Casimir bounds for Fe₁₂ as a 12-site fragment of the body-centred cubic lattice

All 12 sites are Fe³⁺ (s = 5/2). H = Σ J Sᵢ·Sⱼ over 14 bonds (model values, cm⁻¹):
J = 20 on 1–4, 2–5, 2–6, 3–7, 3–8, 4–5, 4–8, 5–9, 5–10, 6–10, 7–11, 8–9, 8–11, 9–12
Bound E₀, the lowest of its 2.2×10⁹ energies, by splitting H into solvable pieces.

Bounds, including those in the coupled state's steps, are rounded outwards (lower ones down, upper ones up). Gaps, the slack and its shares come from the printed numbers.

If H is a sum of pieces, E₀ is at least the sum of their lowest eigenvalues. S(A) sums the spins on the sites A, so S(A)² = Σ s(s+1) + 2Σ Sᵢ·Sⱼ. Two such spins of sizes a and b, coupled to c (written a ⊗ b → c), have S(A)·S(B) = [c(c+1) − a(a+1) − b(b+1)]/2. Images are under the 16 symmetries generated by (3 11), (1 12)(4 9) and (2 3)(5 8)(6 7)(10 11).

Minimizing each bond, E₀ ≥ −14×20×(5/2)×(5/2 + 1) = −2450. That would need S₅·S(2,4,9,10) = −4×8.75 = −35, below its minimum −27.5.

A star is a site with some of its neighbours. A linear program shares the couplings among stars:
  20 S₄·S(1,5,8) ≥ −20×(5/2)×(15/2 + 1) = −425; likewise S₉·S(5,8,12)
  20 S₂·S(5,6) ≥ −20×(5/2)×(5 + 1) = −300; likewise S₃·S(7,8), S₁₀·S(5,6) and S₁₁·S(7,8)
So E₀ ≥ −2×425 − 4×300 = −2050. Bicliques such as S(2,10)·S(5,6) gain nothing.

Any state's mean energy bounds E₀ from above. A collinear state with 2, 3, 4, 9, 10, 11 down satisfies every bond and gives −14×125 = −1750. In a coupled state Sᵢ acts as gᵢS(A) (projection theorem), with g = 1 at first. Joining A to B adds the energy K times the product S(A)·S(B), where K = Σ J gᵢgⱼ over the bonds between them:
  Align S(1,8,12) to 15/2: g = 1/3.
  Align S(2,10) to 5: g = 1/2.
  Align S(3,11) to 5: g = 1/2.
  Align S(4,9) to 5: g = 1/2.
  S(2,10) with S₆, 5 ⊗ 5/2 → 5/2: product (8.75 − 30 − 8.75)/2 = −15, K = 2×20×(1/2) = 20, energy −300; g scales by (30 − 15)/8.75 = 12/7 and −5/7.
  S(3,11) with S₇, 5 ⊗ 5/2 → 5/2: product (8.75 − 30 − 8.75)/2 = −15, K = 2×20×(1/2) = 20, energy −300; g scales by (30 − 15)/8.75 = 12/7 and −5/7.
  S(1,8,12) with S(3,7,11), 15/2 ⊗ 5/2 → 5: product (30 − 63.75 − 8.75)/2 = −21.25, K = 2×20×(1/3)×(6/7) = 80/7, energy −1700/7; g scales by (63.75 − 21.25)/30 = 17/12 and −5/12.
  S(2,6,10) with S(4,9), 5/2 ⊗ 5 → 15/2: product (63.75 − 8.75 − 30)/2 = 12.5, K = 0, energy 0; g scales by (8.75 + 12.5)/63.75 = 1/3 and 2/3.
  S(1,3,7,8,11,12) with S₅, 5 ⊗ 5/2 → 15/2: product (63.75 − 30 − 8.75)/2 = 12.5, K = 0, energy 0; g scales by (30 + 12.5)/63.75 = 2/3 and 1/3.
  S(1,3,5,7,8,11,12) with S(2,4,6,9,10), 15/2 ⊗ 15/2 → 0: product (0 − 63.75 − 63.75)/2 = −63.75, K = 4×20×(17/54)×(1/3) + 2×20×(2/7)×(1/3) + 2×20×(1/3)×(1/3) = 9440/567, energy < −1061.37.
So E₀ ≤ −2×300 − 1700/7 − 1061.37 < −1904.2, with S = 0.

method | certified E₀ | relative gap to −1961.4
14 bonds | ≥ −2450.0 | 25%
+ 36 stars | ≥ −2050.0 | 4.5%
+ 3 bicliques | ≥ −2050.0 | 4.5%
+ mixtures of S(A)², S(B)², S(A)·S(B) on pairs, ≤ 6 connected sites, stars or bicliques (0.2 s) | ≥ −2050.0 | 4.5%
SDP, ⟨O†O⟩ ≥ 0 for O linear in the spins (20 moments, <0.1 s) | ≥ −2450.1 | 25%
SDP, O quadratic (410 moments, 0.4 s) | ≥ −1964.0 | 0.13%
collinear | ≤ −1750.0 | 11%
coupled | ≤ −1904.2 | 2.9%
matrix-product state (80 multiplets kept, S = 0, 2 s) | ≤ −1961.4 | 0

Uncertified ⟨Sᵢ·Sⱼ⟩, averaged over images, in the matrix-product state (coupled state in brackets): −7.54 (−6.69) on 1–4, −6.87 (−6.07) on 2–5, −7.41 (−7.50) on 2–6, −6.47 (−6.89) on 4–5. The last split's slack, −1961.4 + 2050 = 88.6, divides among its pieces by how far their means in that state (from unrounded correlations) exceed their minima:
piece | mean | minimum | share with images
20 S₂·S(5,6) | −285.6 | −300 | 65%
20 S₄·S(1,5,8) | −409.6 | −425 | 35%